Lower bounds from spin-reflection positivity for a 12-site piece of the triangular lattice in the attractive Hubbard model

The sites, with one orbital each, lie on a triangular grid:

   1   2   3   4   5
 6   7   8       9  10
      11  12

The 19 nearest-neighbour bonds are 1–2–3–4–5, 6–7–8, 9–10, 11–12, 1–6, 1–7, 2–7, 2–8, 3–8, 4–9, 5–9, 5–10, 7–11, 8–11 and 8–12. The Hamiltonian is H = −t Σ hᵢⱼ + U Σ nᵢ↑nᵢ↓, where hᵢⱼ = Σσ (c†ᵢσ cⱼσ + h.c.) hops along a bond. Here t = 1 and U = −4, so energies are in units of t.

E(N) is the lowest energy of this finite lattice model with N electrons. We certify E(14) and its even neighbours.

Bounds are rounded outwards (lower ones down, upper ones up), unless marked ≈. Differences and percentages come from the printed numbers, and errors marked < are rounded up.

Every multiplet of 14 electrons has a state with seven of each spin. Its amplitudes form a 792×792 matrix W, indexed by the up and down occupations a and b. H acts as L(W) = TW + WT + D∘W, where T is the one-body operator for seven spinless fermions, ∘ multiplies entries and D(a, b) = −4a·b. So D is minus a Gram matrix.

Replacing a Hermitian W by |W| can't raise that term and changes no other, so some lowest state has W₀ ⪰ 0 (Lieb). If W ≻ 0 and L(W) ⪰ eW, then E(14) tr(W₀W) = tr(W₀L(W)) ≥ e tr(W₀W). This matrix form of Barta's bound needs only 792×792 factorizations for 627,264 amplitudes. The one-electron levels are −3.633, −2.629, −1.623, −1.130, −0.077, 0.542, 0.689, 1, 1.216, 1.729, 1.774 and 2.142. W = 1 has L(W) = 2T − 28, so the lowest seven give e ≈ 2×(−7.861) − 28 = −43.722. The best determinant found gives −34.78465 and a converged Lanczos vector −36.19554. Errors below are measured from the latter, as shares of the correlation energy between the two, 1.41089.

The matrix exp(−βT) is a number-projected BCS state, and multiplying its entries by exp(−gD), a Gutzwiller factor, keeps it positive. With tr W² = 1 and δ = 10⁻⁷ added to the diagonal, the largest e and the Rayleigh quotient bracket E(14) (a dash is below −100):

β | g = 0 | g = 0.05 | g = 0.1 | g = 0.2 | g = 0.3
0.3 | [−38.0, −34.7] | [−38.7, −34.2] | [−39.3, −33.6] | [−40.4, −32.2] | [−41.3, −31.0]
0.5 | [−70, −35.34] | [−37.5, −35.40] | [−37.8, −35.0] | [−39.1, −33.8] | [−40.2, −32.3]
0.7 | [–, −35.1] | [−50, −35.61] | [−37.11, −35.64] | [−38.3, −34.7] | [−39.5, −33.2]
1.5 | [–, −34.0] | [−79, −35.1] | [−45.9, −35.74] | [−38.5, −35.64] | [−38.5, −34.4]
3 | [–, −33.4] | [−89, −34.6] | [−63, −35.39] | [−59, −35.66] | [−57, −34.6]
10 | [–, −33.2] | [–, −34.4] | [–, −35.1] | [–, −35.54] | [–, −34.7]

The best lower bound here, at β = 0.7 and g = 0.1, errs by 65%, and the best upper bound, at β = 1.5 and g = 0.1, by 32%. The latter state's own lower bound is worse than that of W = 1. Lanczos vectors grown from W = 1 needn't be positive, so δ is tuned for their lower bounds.

steps | least eigenvalue of W | δ | E(14) ≥ | error | E(14) ≤ | error
4 | −0.02 | 0.03 | −38.64 | 173% | −35.062 | 80%
8 | −0.006 | 0.03 | −37.53 | 95% | −35.895 | 21%
12 | −0.007 | 0.1 | −39.85 | 259% | −36.090 | 7.5%
16 | −0.005 | 0.1 | −40.90 | 333% | −36.162 | 2.4%
24 | −6×10⁻⁴ | 0.003 | −38.47 | 161% | −36.1936 | 0.14%
32 | −9×10⁻⁵ | 3×10⁻⁴ | −38.72 | 179% | −36.19545 | 0.0064%
48 | −10⁻⁷ | 10⁻⁵ | −36.286 | 6.4% | −36.19554 | <0.0008%

After 122 Lanczos steps, W's eigenvalues begin 0.721, 0.304, 0.247, 0.212 and 0.180. With δ = 10⁻⁹ it proves −36.19556 ≤ E(14) ≤ −36.19554, in 10 s. Other sectors go the same way.

N | size of W | free electrons | E(N) ≥ | E(N) ≤ | E(N) − E(N − 2)
8 | 495 | −18.030 | −25.7186 | −25.7185 | –
10 | 792 | −18.184 | −29.6329 | −29.6328 | [−3.9144, −3.9142]
12 | 924 | −17.100 | −33.0114 | −33.0113 | [−3.3786, −3.3784]
14 | 792 | −15.722 | −36.1956 | −36.1955 | [−3.1843, −3.1841]
16 | 495 | −13.722 | −39.0045 | −39.0044 | [−2.8090, −2.8088]
18 | 220 | −11.290 | −41.6486 | −41.6485 | [−2.6442, −2.6440]

So at N = 14 the next pair costs 0.3751 to 0.3755 more than the last, against 0.622 for free electrons.